Weighted clusters for the spin-1/2 XXZ model on a modulated face-centred cubic lattice, J = (0.3, 1), Δ = 1.5

Spins 1/2 sit on an infinite face-centred cubic lattice with a periodic pattern of couplings. Its 3D cell has four sites (A1 to A4), and A2(0,1,0) is A2 shifted by (0,1,0) cells. Each cell's 24 bonds form two symmetry classes:
class 1, J₁ = 0.3: A1–A2, A1–A2(0,1,0), A1–A3, A1–A3(1,0,0), A1–A4(1,0,0), A1–A4(1,0,−1), A2–A3, A2–A3(0,0,1), A2–A4(0,−1,0), A2–A4(1,−1,0), A3–A4(0,0,−1), A3–A4(0,−1,−1) (making a connected net)
class 2, J₂ = 1: A1–A2(0,0,−1), A1–A2(0,1,−1), A1–A3(0,1,0), A1–A3(1,1,0), A1–A4, A1–A4(0,0,−1), A2–A3(1,0,0), A2–A3(1,0,1), A2–A4, A2–A4(1,0,0), A3–A4, A3–A4(0,−1,0) (making a connected net)
H = Σ J (SˣᵢSˣⱼ + SʸᵢSʸⱼ + Δ SᶻᵢSᶻⱼ) counts each bond once, with Δ = 1.5 and ħ = 1. Bound the ground-state energy per site, e.

Bounds are rounded outwards (lower ones down, upper ones up). Unless stated otherwise, gaps and percentages come from the printed numbers.

Let t₁, t₂ be the means of ⟨SˣSˣ + SʸSʸ⟩ over each class and z₁, z₂ those of ⟨SᶻSᶻ⟩ over each class. Then e = 0.9 t₁ + 3t₂ + 1.35 z₁ + 4.5 z₂. One bond splits by its total Sᶻ, with levels −0.2625, 0.0375, 0.1125 in class 1; −0.875, 0.125, 0.375 in class 2. Term by term, e ≥ −3 × 0.2625 − 3 × 0.875 = −3.4125.

Any state bounds e from above. These repeat a unit along the given cell vectors, perhaps with commuting or disjoint gates on top, so that interval arithmetic can evaluate them on the infinite lattice.
optimized unit | repeated by | e ≤
eight unentangled spins | (1,0,0) (0,1,0) (0,0,2) | −0.4960
eight spins with 48 commuting gates exp(−iθSᶻSᶻ), one a bond, in local axes | (1,0,0) (0,1,0) (0,0,2) | −0.6185
one 16-site cluster | (1,1,−2) (1,0,1) (0,1,1) | −0.5912
one 16-site cluster joined by four 4-site gates | (1,1,−2) (1,0,1) (0,1,1) | −0.6288

For Anderson's cluster bound, spread one cell's total couplings, 3.6 for t₁, 12 for t₂, 5.4 for z₁ and 18 for z₂, over the matching terms in a cluster, to make an operator W. Averaged over its symmetry copies, ⟨W⟩ = 4e in the ground state, so e ≥ λ/4 for its lowest eigenvalue λ. The weights can be tuned, and other terms added with weights that cancel over equivalent places, since neither changes that average. These are six of 50 clusters tried with tuned weights, each the best trade-off of bound and simplicity in its size range, except V, picked as a weaker contrast:
I, a triangle with two of its 22 neighbours: A1, A3, A2(0,0,−1), A4(0,0,−1), A3(1,0,0)
II, a triangle with four of its 22 neighbours: A1, A3, A2(0,0,−1), A4(0,0,−1), A3(1,0,0), A1(0,−1,0), A4(1,0,−1)
III, a triangle with six of its 22 neighbours: A1, A3, A2(0,0,−1), A3(1,0,0), A1(0,−1,0), A2, A4(0,0,−1), A4(0,−1,−1), A4(1,0,−1)
IV, a triangle with nine of its 22 neighbours: A1, A2, A4, A2(0,1,0), A1(0,0,1), A4(1,0,0), A3, A3(0,0,1), A2(−1,0,0), A4(0,−1,0), A3(0,1,0), A1(−1,0,0)
V, a class-2 triangle with nine of its 22 neighbours: A1, A4, A3(0,1,0), A3, A1(−1,0,0), A4(0,0,−1), A2(−1,0,0), A2(0,0,−1), A2(−1,1,−1), A1(0,0,1), A4(0,1,0), A3(1,1,0)
VI, a tetrahedron with nine of its 24 neighbours and one further site: A1, A2, A3, A4, A1(0,−1,0), A2(0,0,−1), A3(1,0,0), A4(1,−1,−1), A4(1,0,0), A4(0,−1,0), A4(0,0,−1), A4(1,−1,0), A4(1,0,−1), A4(0,−1,−1)

The table has certified lower bounds on e, with the number of free weights in brackets. The gap is from a row's best bound to the best trial state's energy, relative to that energy's magnitude, 0.6288.
cluster | sites | bonds by class | equal weights | tuned weights | added pair terms | added four-site terms | gap | seconds
I | 5 | 4+4 | −1.3486 | −1.0308 (12) | none free | −1.0167 (18) | 62% | 0.1
II | 7 | 6+8 | −1.1655 | −0.8878 (24) | −0.8850 (30) | −0.8578 (92) | 36% | 0.6
III | 9 | 11+10 | −1.1931 | −0.8626 (38) | −0.8521 (56) | not run | 36% | 2
IV | 12 | 18+14 | −1.2661 | −0.8052 (60) | −0.8032 (110) | not run | 28% | 24
V | 12 | 9+15 | −1.1322 | −0.8867 (12) | −0.8662 (22) | not run | 38% | 4
VI | 14 | 18+18 | −1.0683 | −0.8138 (20) | −0.8072 (40) | not run | 28% | 45
On IV, tuned weights close 72% of the gap from −1.2661 and added pair terms 0.31%. The 9 sites of III beat the 12 of V by 0.0141.

Number the sites of V from 1 to 12. Each row's terms share its weight evenly.
for | terms | equal weight | mean in a ground state of that W | tuned weight
t₁ | 1–4, 2–5, 3–6 | 1.2 | −0.067 | 1.5
t₁ | 4–5, 4–6, 5–6 | 1.2 | −0.007 | 1.3
t₁ | 4–8, 5–7, 6–9 | 1.2 | 0.005 | 0.8
t₂ | 1–2, 1–3, 2–3 | 2.4 | −0.088 | 5.3
t₂ | 1–6, 2–4, 3–5 | 2.4 | 0.020 | 2.6
t₂ | 1–8, 2–7, 3–9 | 2.4 | −0.027 | 2
t₂ | 1–12, 2–10, 3–11 | 2.4 | −0.432 | 0.6
t₂ | 4–7, 5–9, 6–8 | 2.4 | −0.482 | 1.5
z₁ | 1–4, 2–5, 3–6 | 1.8 | −0.055 | 2.6
z₁ | 4–5, 4–6, 5–6 | 1.8 | −0.007 | 1.5
z₁ | 4–8, 5–7, 6–9 | 1.8 | 0.007 | 1.3
z₂ | 1–2, 1–3, 2–3 | 3.6 | −0.058 | 5.5
z₂ | 1–6, 2–4, 3–5 | 3.6 | 0.018 | 4.9
z₂ | 1–8, 2–7, 3–9 | 3.6 | −0.021 | 4.2
z₂ | 1–12, 2–10, 3–11 | 3.6 | −0.229 | 0.3
z₂ | 4–7, 5–9, 6–8 | 3.6 | −0.245 | 3.1
Equal weights let t₂ be −0.482 on 4–7 but 0.020 on the equivalent 1–6. Tuning gives these two terms the weights 0.50 and 0.87, and both means become −0.143 in a mixture of the tuned W's lowest states. For total Sᶻ = 0, 1, 2, 3, 4, W's lowest levels are −3.5479, −3.5449, −3.5262, −3.2925, −1.5993, and no other sector goes below the least of them. With these rounded weights, interval Cholesky factorization proves W ≥ −3.5480, so e ≥ −0.8870. The table's −0.8867 comes from a separate certificate, with the weights tuned to seven decimals.

That optimum still tells apart operators that the lattice makes equivalent. Added terms equalize the sets (a), (b) and (c) in turn, each the best of up to four tried, using seven of the ten further free weights.
set | added terms | mean just before its turn | weight
(a) | SˣSˣ + SʸSʸ on 1–9, 2–8, 3–7 | 0.011 | 0.39
(a) | SˣSˣ + SʸSʸ on 1–11, 2–12, 3–10 | 0.046 | 0.03
(a) | SˣSˣ + SʸSʸ on 7–10, 8–12, 9–11 | 0.028 | 0.01
(a) | SˣSˣ + SʸSʸ on 10–11, 10–12, 11–12 | −0.139 | −0.43
(b) | SˣSˣ + SʸSʸ on 1–5, 2–6, 3–4 | 0.099 | 0.74
(b) | SˣSˣ + SʸSʸ on 1–10, 2–11, 3–12 | 0.059 | −0.74
(c) | Sᶻ₁Sᶻ₉, Sᶻ₃Sᶻ₇, Sᶻ₂Sᶻ₈ | 0.014 | 0.2
(c) | Sᶻ₁Sᶻ₁₁, Sᶻ₃Sᶻ₁₀, Sᶻ₂Sᶻ₁₂ | 0.021 | 0.17
(c) | Sᶻ₈Sᶻ₁₂, Sᶻ₉Sᶻ₁₁, Sᶻ₇Sᶻ₁₀ | 0.009 | −0.12
(c) | Sᶻ₁₀Sᶻ₁₁, Sᶻ₁₀Sᶻ₁₂, Sᶻ₁₁Sᶻ₁₂ | −0.063 | −0.25
The 16 earlier weights are now 1.72, 1.16, 0.72, 5.24, 2.56, 1.79, 1.25, 1.16, 2.94, 1.15, 1.31, 5.65, 4.78, 4.27, 0.56, 2.74. With this rounding, W ≥ −3.4973, so e ≥ −0.8744, a gain of 0.0126. With unrounded weights, the three steps bring 42%, 29% and 29% of the gain. The table's −0.8662 comes from a separate certificate, with all 22 free weights tuned to seven decimals.

The best lower bound is the table's entry for IV with added pair terms, whose certificate isn't printed. So −0.8032 ≤ e ≤ −0.6288, which is 0.1328 to 0.3072 below the unentangled state's −0.4960. Diagonalizing 16 sites with periods (1,1,1) (1,1,−1) (1,−1,1) gives an uncertified −0.6546.
uncertified mean | optimum of cluster IV | best trial state | difference × coefficient in e
t₁ | −0.0371 | −0.0030 | 0.0307
t₂ | −0.1330 | −0.0788 | 0.1626
z₁ | −0.0279 | −0.0570 | −0.0393
z₂ | −0.0741 | −0.0695 | 0.0207
The last column adds up to 0.1747, which differs from cluster IV's gap of 0.1744 owing to rounding.

Retuning cluster IV, without added terms, at other values of Δ gives these bounds, beside its uncertified means:
Δ | e ≥ | t₁ | t₂ | z₁ | z₂
0 | −0.4878 | −0.06 | −0.14 | −0.01 | −0.05
0.5 | −0.5783 | −0.05 | −0.14 | −0.01 | −0.06
1 | −0.6852 | −0.04 | −0.14 | −0.02 | −0.07
2 | −0.9333 | −0.03 | −0.13 | −0.04 | −0.08
2.5 | −1.0672 | −0.03 | −0.12 | −0.04 | −0.08
3.5 | −1.3476 | −0.03 | −0.11 | −0.05 | −0.08
Used as a trial state at another Δ, the original ground state has energy e + (0.9 z₁ + 3z₂)(Δ − 1.5), which can't be below that row's bound. Since e ≤ −0.6288, Δ = 3.5 gives 0.9 z₁ + 3z₂ ≥ (−1.3476 + 0.6288)/2 ≥ −0.360 and Δ = 0 gives 0.9 z₁ + 3z₂ ≤ (−0.4878 + 0.6288)/(−1.5) ≤ −0.094.